Weighted cluster bounds for the Hubbard model on a two-dimensional net with 8-rings and six sites per cell at n = 1

Spin-½ electrons move on an infinite two-dimensional lattice with sites A, B, C, D, E and F in each cell. Each cell's bonds, with the far end's cell offset in brackets, are of three types:
  α: A–C, E–D(1,1)
  β: A–F, B–D, E–F, C–B(0,1)
  γ: B–F, B–F(1,0)
Coordination numbers are 2 for A, C, D and E, and 4 for B and F.

  H = −Σ_bonds t T_ij + Σ_sites (U/2) q_i²,

with T_ij = Σ_σ (c†_iσ c_jσ + h.c.) and q_i = n_i − 1. Here t = 1 and U = 2. There is n = 1 electron per site, and e is the ground-state energy per site. How well do clusters of 2 to 8 sites, and stars, bound e from below?

Bounds are rounded outwards (lower ones down, upper ones up), and levels are rounded down unless marked “about”. Gaps and percentages come from the printed numbers.

Single bonds. Sharing each site's terms equally among its bonds writes H as a sum of two-site operators h.
  α, 2 per cell (1 = A, 2 = C): h = −T_12 + 0.5(q_1² + q_2²). With N = 0 to 4 electrons the lowest levels are 1, −0.5, 0.5 − 0.5√17 ≥ −1.5616, −0.5 and 1.
  β, 4 per cell (1 = A, 2 = F): h = −T_12 + 0.5 q_1² + 0.25 q_2². The levels are 0.75, 0.375 − 0.125√65 ≥ −0.6328, 0.375 − 0.125√265 ≥ −1.6599, 0.375 − 0.125√65 ≥ −0.6328 and 0.75.
  γ, 2 per cell (1 = B, 2 = F): h = −T_12 + 0.25(q_1² + q_2²). The levels are 0.5, −0.75, 0.25 − 0.25√65 ≥ −1.7656, −0.75 and 0.5.
The minima add, so e ≥ [2 × (−1.5616) + 4 × (−1.6599) + 2 × (−1.7656)]/6 ≥ −2.2157.

Stars. Give each site its own terms and half of each of its bonds. Its neighbours then enter through a single orbital 2, with hopping ½√(Σt²).
  A, C, D and E: Σt² = 2 × 1², so h = −√0.5 T_12 + q_1², with lowest levels 1, 0.5 − 0.5√3 ≥ −0.3661, −1, 0.5 − 0.5√3 ≥ −0.3661 and 1 for N = 0 to 4.
  B and F: Σt² = 4 × 1², so h = −T_12 + q_1², with lowest levels 1, 0.5 − 0.5√5 ≥ −0.6181, 0.5 − 0.5√17 ≥ −1.5616, 0.5 − 0.5√5 ≥ −0.6181 and 1 for N = 0 to 4.
So e ≥ [4 × (−1.0000) + 2 × (−1.5616)]/6 = −1.1872.

Upper bounds come from trial states. Uncorrelated sites, filled at random so as to minimize just the on-site terms, have energy 0. A Hartree–Fock state (local spins up to 0.19, hardly any net spin) gives e ≤ −0.9220. Separate strips holding 11/12 of the bonds, in matrix-product states of bond dimension 120, give e ≤ −0.9026. A gap is the distance from a lower bound to −0.9220, relative to the energy 0.9220 gained over the uncorrelated sites.

Anderson's clusters. Averaging a ground state over the lattice's symmetries keeps its energy and gives equivalent terms equal means. The equivalent sites are A ~ C ~ D ~ E and B ~ F. So if a cluster operator h has the same total coefficient, for each type of term, as one cell of H, then 6e = ⟨h⟩, which is at least the lowest level λ of h over all sectors of particle number and Sᶻ. Particle–hole symmetry makes a chemical potential unnecessary. A cluster's means refer to the lowest state of h, or to a mixture if there are several. Several clusters (I, II, …) may share h, and then their λ add. In equal sharing, each of them counts once for every symmetric copy that it has per cell. The table gives the lower bound on e when each total is shared equally, and when the shares are optimized. Sites are named by position, so B10 is site B of cell (1,0).
row | sites | shape | bonds | largest sector | equal weights | optimized | gap | seconds
(a) | A00 C00 F00; B00 D00 F00 | path; path | 1α 1β; 1β 1γ | 9 | −1.5132 | −1.4541 | 58% | <0.1
(b) | A00 C00 B01 F11 | path | 1α 1β 1γ | 36 | −1.4714 | −1.4390 | 56% | <0.1
(c) | A00 B00 E00 F00 D11 | tree | 1α 2β 1γ | 100 | −1.3475 | −1.2832 | 39% | <0.1
(d) | A00 C00 F00 B01 F11 | path | 1α 2β 1γ | 100 | −1.4059 | −1.3459 | 46% | <0.1
(e) | A00 B00 C00 E00 F00 D11 | tree | 2α 2β 1γ | 400 | −1.2881 | −1.2716 | 38% | 0.1
(f) | A00 C00 B01 D01 F01 F11 | tree | 1α 2β 2γ | 400 | −1.2668 | −1.1535 | 25% | 0.2
(g) | A00 C00 E00 B01 B11 D11 F11 | path | 2α 2β 2γ | 1225 | −1.3911 | −1.3491 | 46% | 0.5
(h) | B00 A10 B10 C10 E10 F10 D21 | tree | 2α 2β 2γ | 1225 | −1.1876 | −1.1367 | 23% | 0.6
(i) | A00 C00 E00 F00 B01 B11 D11 F11 | 8-ring | 2α 4β 2γ | 4900 | −1.2080 | −1.2074 | 31% | 7
(j) | B00 A10 B10 C10 E10 F10 B11 D21 | tree | 2α 3β 2γ | 4900 | −1.2254 | −1.0841 | 18% | 16
With equal weights (g), (i) and (j) each lose to some smaller cluster. Optimized, (f) with 6 sites beats every equal-weight row. At equal size, optimized (j) beats (i) despite having fewer bonds.

Number the sites as listed, from 1. Row (a) has bonds α 12, β 13 in I and β 12, γ 13 in II. Its optimized weights round to
  h on I = −2 T_12 − 1.95 T_13 + 3.39 q_1² + 0.3 q_2² − 0.23 q_3².
  h on II = −2.05 T_12 − 2 T_13 + 0.31 q_2² + 2.48 q_1² − 0.25 q_3².
With 0, 1, 2, … electrons the lowest levels are about 3.46, −1.52, −4.121, −4.122, −4.121, −1.52, 3.46 on I; 2.54, −1.84, −4.603, −4.603, −4.603, −1.84, 2.54 on II. The proved minima give e ≥ [−4.1216 − 4.6030]/6 = −1.4541.

Row (e) has bonds α 13 46, β 15 45, γ 25. Its optimized weights round to
  h = −2(T_13 + T_46)/2 − 4(T_15 + T_45)/2 − 2 T_25 + 3.67(q_1² + q_4²)/2 + 0.33(q_3² + q_6²)/2 + 0.35 q_2² + 1.65 q_5².
The levels are about 6.00, 0.90, −3.36, −5.19, −6.33, −7.05, −7.629, −7.05, −6.33, −5.19, −3.36, 0.90, 6.00. The proved minimum gives e ≥ −7.6295/6 ≥ −1.2716.

Row (f) has bonds α 12, β 23 34, γ 35 36. Its optimized weights round to
  h = −2 T_12 − 2.75 T_23 − 1.25 T_34 − 2(T_35 + T_36)/2 + 0.82 q_1² + 3.18 q_2² + 2 q_3².
The levels are about 6.00, −0.09, −4.54, −5.89, −6.921, −6.921, −6.921, −6.921, −6.921, −5.89, −4.54, −0.09, 6.00. The proved minimum gives e ≥ −6.9206/6 ≥ −1.1535.

Row (h) has bonds α 24 57, β 26 56, γ 16 36. In its certificate, h is the sum over rows of the coefficient times the average of the operators.
operators | equal share | mean at equal shares (uncertified) | optimized coefficient, rounded
q_i² on A, C, D and E, total 4:
  q_2², q_5² | 1/2 | 0.38 | 3.35
  q_4², q_7² | 1/2 | 0.27 | 0.65
q_i² on B and F, total 2:
  q_1², q_3² | 2/3 | 0.18 | 0
  q_6² | 1/3 | 0.46 | 2
The terms that leave no choice add −2(T_24 + T_57)/2 − 4(T_26 + T_56)/2 − 2(T_16 + T_36)/2.
The levels are about 6.00, 1.01, −2.97, −4.69, −5.85, −6.37, −6.820, −6.820, −6.820, −6.37, −5.85, −4.69, −2.97, 1.01, 6.00. The proved minimum gives e ≥ −6.8200/6 ≥ −1.1367. Equal weights let ⟨q_6²⟩ exceed ⟨q_1²⟩ by 0.28, and the optimum brings both to about 0.41.

Reweighting (h) gains 0.0509, or 19% of its gap at equal weights.

The gap 0.2147 of (h) splits among the terms of H by the difference of their uncertified means:
term | coefficient per site | mean in the bound | in the best trial state | part of the gap
T_ij on α bonds | −1/3 | 1.561 | 1.358 | 0.068
T_ij on β bonds | −2/3 | 1.023 | 0.969 | 0.036
T_ij on γ bonds | −1/3 | 0.924 | 0.782 | 0.047
q_i² on A, C, D and E | 2/3 | 0.357 | 0.426 | 0.046
q_i² on B and F | 1/3 | 0.406 | 0.461 | 0.018

Result: −1.0841 ≤ e ≤ −0.9220, a gap of 18%. The lower bound comes from row (j), by a separate certificate that is not shown.